How low can the energy of Si₂₉H₃₆ go?

442 nonrelativistic electrons move in the continuum among 65 fixed point nuclei: 29 of charge 14 and 36 of charge 1. All Coulomb terms are included. E is the infimum of the ground-state energy, in hartrees, over all positions of the nuclei at which balls around them don't overlap, of radius 1.4 bohr for Si and 0.6 bohr for H. Bound it by hand.

Final and intermediate bounds are rounded outwards (lower ones down, upper ones up), with the constant K rounded down. Gaps come from the printed bounds.

1. The united atom. Drop every repulsion, and give a nucleus of charge Z the share Z/442 of the kinetic energy. The Hamiltonian becomes an average of bare atoms of charge 442, whose shells fill as 2, 8, 18, 32, 50, 72, 98, 128, 34:
E ≥ −97682·(2 + 8/4 + 18/9 + 32/16 + 50/25 + 72/36 + 98/49 + 128/64 + 34/81) ≥ −1603920.

2. The nearest nucleus. The potential is linear in each nuclear charge, so at worst each is 0 or 14. By Baxter's inequality the whole potential energy is at least −Σ 29/dᵢ, where dᵢ is electron i's distance from the nearest nucleus. The kinetic energy at density ρ is at least K∫ρ^(5/3) (Lieb–Thirring), with K = 2.23 (Frank, Hundertmark, Jex and Nam), and Kρ^(5/3) − Wρ ≥ −cW₊^(5/2) with c = 0.4(0.6/K)^(3/2). Here c ≤ 0.0559. For W = 29/d − 29/0.25, ∫W₊^(5/2) ≤ 65·(5π²/4)·29^(5/2)·√0.25 ≤ 1816000, so
E ≥ −0.0559·1816000 − 442·29/0.25 ≥ −152790.

3. Neutral balls. By Lieb and Oxford, Σ 1/rᵢⱼ averages at least the Hartree energy D less 1.68∫ρ^(4/3). Since 1.68ρ^(4/3) ≤ 0.2ρ^(5/3) + 0.84²ρ/0.2, that costs 0.84²·442/0.2 ≤ 1560 and leaves K = 2.03, with c ≤ 0.0643. Replace D by its tangent at a set of spherical clouds, each of which screens one nucleus to W = Z(1 − r/R)²/r within a radius R that fits in its ball. By Newton's theorem the clouds' mutual energy cancels the nuclear repulsion. Each cloud's own energy is 2Z²/(3R), and ∫W^(5/2) = (2048π/693)Z^(5/2)√R.
Si, with R = 0.71: 2·14²/(3·0.71) + 0.0643·(2048π/693)·14^(5/2)·√0.71 ≤ 553.0
H, with R = 0.6: 2·1²/(3·0.6) + 0.0643·(2048π/693)·1^(5/2)·√0.6 ≤ 1.574
So E ≥ −29·553.0 − 36·1.574 − 1560 ≥ −17660.

4. Separate atoms as the trial state. For this bound, take the filling 1s² 2p⁶ 2s² 3d⁴, which needn't be the atom's own. Average over determinants and drop exchange. By Newton's theorem each pair repels by at most ⟨1/r⟩ of its later member, so each subshell sees a point charge Z* and can be hydrogenic. Within a nodeless one there is a further factor 1 − C(4n, 2n)/16ⁿ, at most 5/8 for 1s, 0.73 for 2p and 0.78 for 3d. Some combination of hydrogenic 1s and 2s is orthogonal to the 1s already chosen, and serves as 2s with energy at most −Z*²/8.
Si 1s²: Z* = 14 − 5/16 = 13.6875, energy −2·13.6875²/2 ≤ −187.3
Si 2p⁶: Z* = 14 − 2 − 2.5·0.73 = 10.175, energy −6·10.175²/8 ≤ −77.6
Si 2s²: Z* = 14 − 8 − 0.5 = 5.5, energy −2·5.5²/8 ≤ −7.5
Si 3d⁴: Z* = 14 − 10 − 1.5·0.78 = 2.83, energy −4·2.83²/18 ≤ −1.7
A hydrogen atom has −1/2.
Adding the atoms, E ≤ −29·274.1 − 36·1/2 ≤ −7960.

Result: −17660 ≤ E ≤ −7960. Relative to the trial state's total binding, 7960, the gaps are 20050% (united atom), 1819% (Baxter and Lieb–Thirring) and 122% (neutral balls).